Cutting a C₂₁H₁₅ radical with four hexagons into fragments: lower bounds in the Hubbard model

The molecule is C₂₁H₁₅, with the SMILES [CH2]c1cc2c3ccccc3ccc2c2cc(C=C)ccc12. Its 21 carbons, numbered in that order, have one π orbital each, and the 24 bonds are 1–2–…–18, 19–20–21, 2–21, 4–13, 5–10, 14–21 and 16–19. The Hamiltonian is H = −t Σ hᵢⱼ + U Σ nᵢ↑nᵢ↓, where hᵢⱼ = Σσ (c†ᵢσ cⱼσ + h.c.) hops along a bond. Here t = 1 and U = 4, so energies are in units of t.

We bound E₀, the lowest energy of this finite lattice model with 21 π electrons, using interacting pieces of at most six atoms.

Bounds are rounded outwards (lower ones down, upper ones up, after a tiny safety margin that can shift even round values), unless marked “about”. Gaps and percentages come from the printed numbers.

From above, the best determinant found gives −11.040 and a matrix-product state of bond dimension 300 gives E₀ ≤ −13.394, with a hopping energy of −22.9. For a lower bound, put xᵢ = nᵢ − 1 and qᵢ = xᵢ²/2. Since Σxᵢ = 0, the on-site terms equal 4Σqᵢ. If H is cut into pieces, E₀ is at least the sum of their lowest eigenvalues, each taken over all electron numbers N and spins S (Anderson's bound).

Start with the bonds. Each term is shared equally among those of the 24 pieces that contain it. Like pieces share a row.

piece | how many | N, S | energy ≥
−h₁₂ + 4q₁ + (4/3)q₂ | 1 | 2, 0 | −1.0704
−h₂₃ + (4/3)q₂ + 2q₃ | 11 | 2, 0 | −1.3334
−h₂,₂₁ + (4/3)(q₂ + q₂₁) | 6 | 2, 0 | −1.4416
−h₆₇ + 2(q₆ + q₇) | 5 | 2, 0 | −1.2361
−h₁₇,₁₈ + 2q₁₇ + 4q₁₈ | 1 | 2, 0 | −1.0001

So E₀ ≥ −1.0704 − 11×1.3334 − 6×1.4416 − 5×1.2361 − 1.0001 = −31.5680. The pieces' ground states disagree: ⟨q₂⟩ is 0.111 in {1, 2} but 0.171 in {2, 21} (the trial state has 0.126). Moving a little of a term to the piece where it contributes the higher energy raises the sum.

The next table tunes the shares, then adds a free-electron piece that spans the whole graph (its minimum is −Σ|one-electron levels|), and then lets overlapping pieces trade terms Sᵢ·Sⱼ, xᵢxⱼ and longer hops that cancel in the sum. A piece that lies inside a larger one is dropped. A linking piece is a bond that those rings miss, with its neighbours if that makes at most six.

pieces | how many | atoms in each | equal | tuned | free piece | trades | gap/hopping energy | seconds
bonds | 24 | 2 | −31.57 | −31.40 | −23.47 | −23.47 | 44% | 6.4
stars (an atom and its neighbours) | 19 | 3–4 | −18.65 | −16.16 | −16.16 | −16.08 | 12% | 7.2
connected triples | 35 | 3 | −20.95 | −18.98 | −18.49 | −18.43 | 22% | 16
hexagons with linking pieces | 6 | 4–6 | −17.54 | −16.84 | −16.57 | −16.40 | 13% | 10
connected sets of four | 59 | 4 | −20.67 | −15.90 | −15.90 | −15.39 | 8.7% | 130
bonds with all their neighbours | 22 | 4–6 | −18.32 | −15.42 | −15.42 | −14.84 | 6.3% | 86

For the bonds with all their neighbours, the three steps remove 59%, 0% and 12% of the equal shares' gap. The stars end above the hexagons with linking pieces, although the latter have up to six atoms. Without the free piece, the tuned bonds do worse than simply dropping U, which gives about −28.45.

Here is a whole certificate on the stars, with the shares from the column “tuned” rounded. A piece's slack is its mean in the trial state less its bound.

piece | copies | N, S | energy ≥ | slack
−h₁₂ − 0.8h₂₃ − 0.6h₂,₂₁ + 4(q₁ + q₂) + 0.7q₃ − 0.1q₂₁ | 1 | 4, 1 | −1.530 | 0.158
−0.2(h₂₃ + h₃₄) + 2q₃ + 0.1q₄ | 1 | 3, 1/2 | −0.242 | 0.087
−0.4h₂,₂₁ − 0.5h₁₄,₂₁ − 0.6h₂₀,₂₁ + 0.4q₂₀ + 4.2q₂₁ | 1 | tie, 3 to 5 electrons | −0.942 | 0.202
−0.8h₃₄ − 0.5(h₄₅ + h₄,₁₃) + 1.3q₃ + 3.9q₄ | 1 | tie, 3 to 5 electrons | −1.197 | 0.246
−0.5(h₄₅ + h₅,₁₀) − 0.7h₅₆ + 4.2q₅ + 0.6q₆ | 1 | tie, 3 to 5 electrons | −1.118 | 0.228
−0.5(h₄,₁₃ + h₁₃,₁₄) − 0.6h₁₂,₁₃ + 0.4q₁₂ + 4.1q₁₃ | 1 | tie, 3 to 5 electrons | −1.043 | 0.238
−0.3h₅₆ − 0.4h₆₇ − 0.1q₅ + 2.6q₆ + 0.5q₇ | 1 | 2, 0 or 4, 0 | −0.495 | 0.096
−0.5h₅,₁₀ − 0.7h₉,₁₀ − 0.6h₁₀,₁₁ − 0.1q₅ + 0.6q₉ + 4.2q₁₀ + 0.3q₁₁ | 1 | 3, 1/2 or 5, 1/2 | −1.200 | 0.234
−0.6h₆₇ − 0.5h₇₈ + 0.8q₆ + 3.7q₇ − 0.2q₈ | 1 | 2, 0 or 4, 0 | −0.814 | 0.131
−0.5h₇₈ − 0.6h₈₉ − 0.2q₇ + 3.8q₈ + q₉ | 1 | 2, 0 or 4, 0 | −0.777 | 0.124
−0.4h₈₉ − 0.3h₉,₁₀ + 0.4q₈ + 2.4q₉ − 0.1q₁₀ | 1 | 2, 0 or 4, 0 | −0.530 | 0.099
−0.4h₁₀,₁₁ − 0.5h₁₁,₁₂ − 0.1q₁₀ + 2.9q₁₁ + 0.6q₁₂ | 1 | 3, 1/2 | −0.675 | 0.124
−0.5h₁₁,₁₂ − 0.4h₁₂,₁₃ + 0.8q₁₁ + 3q₁₂ − 0.1q₁₃ | 1 | 3, 1/2 | −0.641 | 0.107
−0.5(h₁₃,₁₄ + h₁₄,₂₁) − 0.8h₁₄,₁₅ + 4q₁₄ + 1.2q₁₅ | 1 | tie, 3 to 5 electrons | −1.195 | 0.240
−0.2(h₁₄,₁₅ + h₁₅,₁₆) + 1.7q₁₅ + 0.1q₁₆ | 1 | 3, 1/2 | −0.269 | 0.068
−0.8h₁₅,₁₆ − 0.5h₁₆,₁₇ − 0.6h₁₆,₁₉ + 1.1q₁₅ + 4.1q₁₆ + 0.2q₁₉ | 1 | 4, 1 | −1.268 | 0.213
−0.5h₁₆,₁₇ − h₁₇,₁₈ − 0.1q₁₆ + 4(q₁₇ + q₁₈) | 1 | 2, 0 or 4, 0 | −0.998 | 0.020
−0.4h₁₆,₁₉ − 0.5h₁₉,₂₀ − 0.1q₁₆ + 3q₁₉ + 0.6q₂₀ | 1 | 3, 1/2 | −0.663 | 0.115
−0.5h₁₉,₂₀ − 0.4h₂₀,₂₁ + 0.8q₁₉ + 3q₂₀ − 0.1q₂₁ | 1 | 3, 1/2 | −0.641 | 0.112

So E₀ ≥ −1.530 − 0.242 − 0.942 − 1.197 − 1.118 − 1.043 − 0.495 − 1.200 − 0.814 − 0.777 − 0.530 − 0.675 − 0.641 − 1.195 − 0.269 − 1.268 − 0.998 − 0.663 − 0.641 = −16.238. The slacks add up to 2.842, which is this certificate's gap up to rounding, and 9% of that lies in the piece on {3, 4, 5, 13}. The best entry in the table of all the cuts gives −14.84 ≤ E₀ ≤ −13.394.